A moment hierarchy for Ni₂₄ as a dodecagonal prism

All 24 sites are Ni²⁺ (s = 1). H = Σ J Sᵢ·Sⱼ over 36 bonds (model values, cm⁻¹):
J = 20 on the path 1–2–…–12, the path 13–14–…–24, 1–12, 1–13, 2–14, 3–15, 4–16, 5–17, 6–18, 7–19, 8–20, 9–21, 10–22, 11–23, 12–24, 13–24
It has 2.8×10¹¹ states and 48 site symmetries. Enclose its ground-state energy E₀.

Bounds are rounded outwards (lower ones down, upper ones up). Gaps and percentages come from the printed bounds.

Luttinger–Tisza. The matrix J has det(x − J) = x⁴(x + 60)(x + 40)²(x + 20)³(x − 20)³(x − 40)²(x − 60)(x² − 40x − 800)²(x² + 40x − 800)². Its lowest eigenvalue is −60, so J + μ ⪰ 0 for μ = 60. Then H + ½Σ μSᵢ² is a sum of squares, and E₀ ≥ −½Σ μ s(s+1) = −½(24×60×2) ≥ −1440.00. With s² instead, unentangled states have ⟨H⟩ ≥ −720.00.

Or split H into solvable pieces and their symmetry images, and add up the minima. S(A) sums the spins on the sites A:
  10 S₁·S(2,12,13) ≥ −10×1×(3 + 1) = −40 [24 images]
Pairs in several pieces get their full J: 2×10 = 20 on 1–2, 1–13 (and pairs equivalent by symmetry). So E₀ ≥ −24×40 = −960. Luttinger–Tisza's optimum would make 10 S₁·S(2,12,13) ≈ −60, below its minimum.

Singlets on 1–13, 2–14, 3–15, 4–16, 5–17, 6–18, 7–19, 8–20, 9–21, 10–22, 11–23, 12–24 give E₀ ≤ −12×40 = −480.

Matrix-product states of spin 0 keeping 10, 30, 100 and 300 multiplets (24 s) certify E₀ ≤ −896.22, −903.62, −904.25 and −904.26. From below, minimize ⟨H⟩ over moments that obey ⟨O†O⟩ ≥ 0 for O in a growing span of operators, and two commutator conditions that any ground state meets. Quadratics are Sᵢ·Sⱼ, Sᵢ×Sⱼ and the symmetric traceless tensors SᵢᵃSⱼᵇ (also with i = j). Gaps are relative to the best trial energy, −904.26:
  the identity and the 24 spins, which is Luttinger–Tisza with the best μ (13 moments, <0.1 s): E₀ ≥ −1440.00, gap 59%
  + quadratics on the 36 bonds (111 moments, 0.1 s): E₀ ≥ −927.17, gap 2.5%
  + quadratics on 84 pairs within distance 2 (307 moments, 0.4 s): E₀ ≥ −919.86, gap 1.7%
  + quadratics on all 276 pairs (935 moments, 4 s): E₀ ≥ −914.16, gap 1.1%
  + ⟨[H, Sᵢ·Sⱼ×Sₖ]⟩ = 0 (935 moments, 4 s): E₀ ≥ −913.59, gap 1.0%
  + ⟨[O†, [H, O]]⟩ ≥ 0 (935 moments, 13 s): E₀ ≥ −911.31, gap 0.78%
  + Sᵢ(Sⱼ·Sₖ) and Sᵢ·Sⱼ×Sₖ on connected sites (2022 moments, 29 s): E₀ ≥ −906.54, gap 0.25%
So −37.773 ≤ E₀/24 ≤ −37.677. Entanglement gains at least −720 + 904.26 = 184.26 cm⁻¹, and the enclosure's width, 2.28, is 1.2% of that.

The quadratics gain 525.84 in reaching −914.16. That bound falls to −950.08 (7% of the gain lost) without Sᵢ·Sⱼ, falls to −1095.98 (35% of the gain lost) without Sᵢ×Sⱼ and barely changes without the tensors.

Uncertified mean ⟨Sᵢ·Sⱼ⟩ in the last relaxation (trial state in brackets), for 204 of the 276 pairs:
  distance 1: −1.233 (−1.231) on 24 pairs like 1–2, −1.311 (−1.305) on 12 pairs like 1–13
  distance 2: 0.782 (0.786) on 24 pairs like 1–3, 0.915 (0.915) on 24 pairs like 1–14
  distance 3: −0.667 (−0.678) on 24 pairs like 1–4, −0.779 (−0.783) on 24 pairs like 1–15
  distance 4: 0.587 (0.599) on 24 pairs like 1–5
  distance 5: −0.555 (−0.571) on 24 pairs like 1–6
  distance 6: 0.539 (0.555) on 12 pairs like 1–7
  distance 7: −0.542 (−0.560) on 12 pairs like 1–19
The pieces' gap of 6.2% arises as the trial state's unrounded correlations give 10 S₁·S(2,12,13) ≈ −37.7 against −40.

With ⟨H⟩ at most the trial energy, quadratics and commutators certify that in any ground state ⟨Sᵢ·Sⱼ⟩, averaged over the 24 pairs like 1–2, is in [−1.274, −1.192], below the unentangled limit −1. Likewise S(S+1) ≤ 2.8, so the total spin is at most 1. As no loop is frustrated, Lieb–Mattis does better, and gives exactly 0.